The 2pπ level of CH⁶⁺ at R = 0.5 bohr

An electron in ℝ³ has H = −½Δ − 6/r_A − 1/r_B in atomic units, with A and B fixed 0.5 apart. In ξ = (r_A+r_B)/0.5 and η = (r_B−r_A)/0.5, 2pπ has axial angular momentum m = 1, no node in ξ and no node in η. We enclose the 2pπ eigenvalue E.

Bounds are rounded outwards (lower ones down, upper ones up). Gaps and percentages come from the printed numbers, unless stated otherwise.

At R = 0 the level is the 2p state of charge 7, at −49/8. At large R, 2pπ becomes A's n = 2 parabolic state with n₁ = 0, n₂ = 0, at −9/2.

With E = −8p², 2r_Ar_B(H−E) splits into
X = −∂(ξ²−1)∂ + 1/(ξ²−1) + p²(ξ²−1) − 3.5ξ on ξ > 1 and Y = −∂(1−η²)∂ + 1/(1−η²) + p²(1−η²) − 2.5η on |η| < 1.
Let α be X's lowest eigenvalue, and β Y's lowest. Both grow with p, and they cancel at the p of 2pπ. So any p and λ with α ≥ λ ≥ −β prove E ≥ −8p², and the reverse inequalities prove the reverse.

For a lower bound take p = 0.85 and λ = −2.25, and put ν = 3.5/2p = 35/17 and x = 1.7(ξ−1). Expand in Laguerre functions, f = √x e^(−x/2) Σ cₖLₖ⁽¹⁾(x), whose squared norms go as the binomials C(k+1,1). X is the diagonal 3.4(k+1) − ν(ν−1) − 3.5, plus D†D with D = x d/dx + x/2 − 18/17, minus 0.85/(x+3.4). D†D is a sum of squares that link neighbouring k. The last term is −1/4 plus more squares, since f²x/(x+3.4) is the minimum of (f−d)² + xd²/3.4 over a second series d with coefficients dₖ. Dropping the squares that reach k ≥ 2 can only lower X + 2.25. It leaves a diagonal tail ≥ 6.52 and this form, exact in the proof and rounded here:
−0.2799c₀² + 6.240c₁² + (0.5588c₀ + 2c₁)² + 0.25(c₀ − d₀)² + 0.5(c₁ − d₁)² + 0.1471(d₀ − d₁)².
Gaussian elimination, here and below on the exact form, gives the pivots 0.397 (d₀), 0.125 (c₀), 0.524 (d₁), 0.537 (c₁). Each negative one counts an eigenvalue under λ, and with no negative pivot, α ≥ −2.25.

On series Σ (2l+1)uₗPₗ⁽¹⁾(η) of associated Legendre functions, Y − 2.25 has the form Σ C(l+1,2)[(2l+1)(l²+l−4.75)uₗ² + 2.5(l+2)(uₗ−uₗ₊₁)² + 0.7225(l+2)(l+3)(uₗ−uₗ₊₂)²/(2l+3)]. Dropping the squares that reach l ≥ 5 leaves a tail ≥ 25.25 and this symmetric 4×4 band matrix:
l | diagonal | to l+1 | to l+2 | pivot
1 | 0.984 | −7.5 | −1.734 | 0.984
2 | 62.44 | −30 | −6.193 | 5.28
3 | 411.2 | −75 | – | 54.3
4 | 1454 | – | – | 1156
With no negative pivot, β ≥ 2.25 and E ≥ −8(0.85)² ≥ −5.780.

For an upper bound keep every square, but set the coefficients with k ≥ 2 or l ≥ 5 to zero, which can only raise α and β. At p = 0.845, λ = −2.27 and ν = 350/169, X + 2.27 gives
−0.3181c₀² + 6.124c₁² + (0.5710c₀ + 2c₁)² + 2(−0.4290c₁)² + 0.25(c₀ − d₀)² + 0.5(c₁ − d₁)² + 0.1479(d₀ − d₁)² + 0.4438d₁²,
which is about −0.82 at (d₀, c₀, d₁, c₁) = (5, 8, 0, −1), so α < −2.27. Y − 2.27 gives Σ C(l+1,2)[(2l+1)(l²+l−4.77)uₗ² + 2.5(l+2)(uₗ−uₗ₊₁)² + 0.714025(l+2)(l+3)(uₗ−uₗ₊₂)²/(2l+3)], which is about −0.096 at (u₁, u₂, u₃, u₄) = (8, 1, 0, 0). So β < 2.27 and E < −5.712.

Keeping N Laguerre and L Legendre terms, and tuning p, gives these bounds on E. The spreads are the distances between the two bounds on α, and on β, at the true p.
N | L | α spread | β spread | lower | upper | gap/(−E) | time
0 | 0 | – | – | −11.9 | none | – | 8 ms
2 | 2 | 0.005 | 0.8 | −6.94 | −5.73 | 21% | 10 ms
2 | 4 | 0.005 | 0.0009 | −5.7698 | −5.7625 | 0.13% | 7 ms
3 | 6 | 0.0003 | 9×10⁻⁸ | −5.76487 | −5.76448 | 0.0068% | 8 ms
4 | 6 | 3×10⁻⁵ | 9×10⁻⁸ | −5.764649 | −5.764605 | 0.00076% | 9 ms
5 | 6 | 5×10⁻⁶ | 9×10⁻⁸ | −5.7646259 | −5.7646194 | 0.00011% | 8 ms
6 | 6 | 1×10⁻⁶ | 9×10⁻⁸ | −5.7646228 | −5.7646214 | 2.4×10⁻⁵% | 7 ms
8 | 6 | 5×10⁻⁸ | 9×10⁻⁸ | −5.76462205 | −5.76462187 | 3.1×10⁻⁶% | 10 ms
The first row, with no squares, solves 4p + 1.75/p − 3.0625/p² = 4.25. With long cuts but one whole group of squares omitted, the bound is −9.19 without 2.5(1−η) (59% too low), −6.60 without p²(1−η²) (14% too low), −6.00 without D†D (4.1% too low) and −5.88 without the differences of the dₖ (2.0% too low).

Uncertified, the eigenfunctions of X and Y for 2pπ have ⟨ξ⟩ = 2.430, ⟨ξ²⟩ = 6.839, ⟨η⟩ = 0.247 and ⟨η²⟩ = 0.238. So ⟨1/r_A⟩ = 4(2.430 + 0.247)/(6.839 − 0.238) = 1.62, ⟨1/r_B⟩ = 4(2.430 − 0.247)/(6.839 − 0.238) = 1.32. Their unrounded values give ⟨−½Δ⟩ = 5.29 and, by the virial theorem, dE/dR = 0.95.

Changing B's charge at R = 0.5, cuts that reach a gap of 0.01% before rounding give:
Z_B | p | N | L | E
0 | 0.75 | 4 | 5 | [−4.5001, −4.4999]
0.25 | 0.78 | 4 | 5 | [−4.8053, −4.8051]
0.5 | 0.80 | 3 | 5 | [−5.1181, −5.1175]
0.75 | 0.82 | 3 | 5 | [−5.4379, −5.4373]
1 | 0.85 | 3 | 5 | [−5.7649, −5.7644]
1.25 | 0.87 | 3 | 5 | [−6.0993, −6.0988]
1.5 | 0.90 | 3 | 5 | [−6.4409, −6.4404]
The lowest m = 1 level is concave in Z_B, with slope −⟨1/r_B⟩, so the chords beside 1 prove 1.30 ≤ ⟨1/r_B⟩ ≤ 1.34.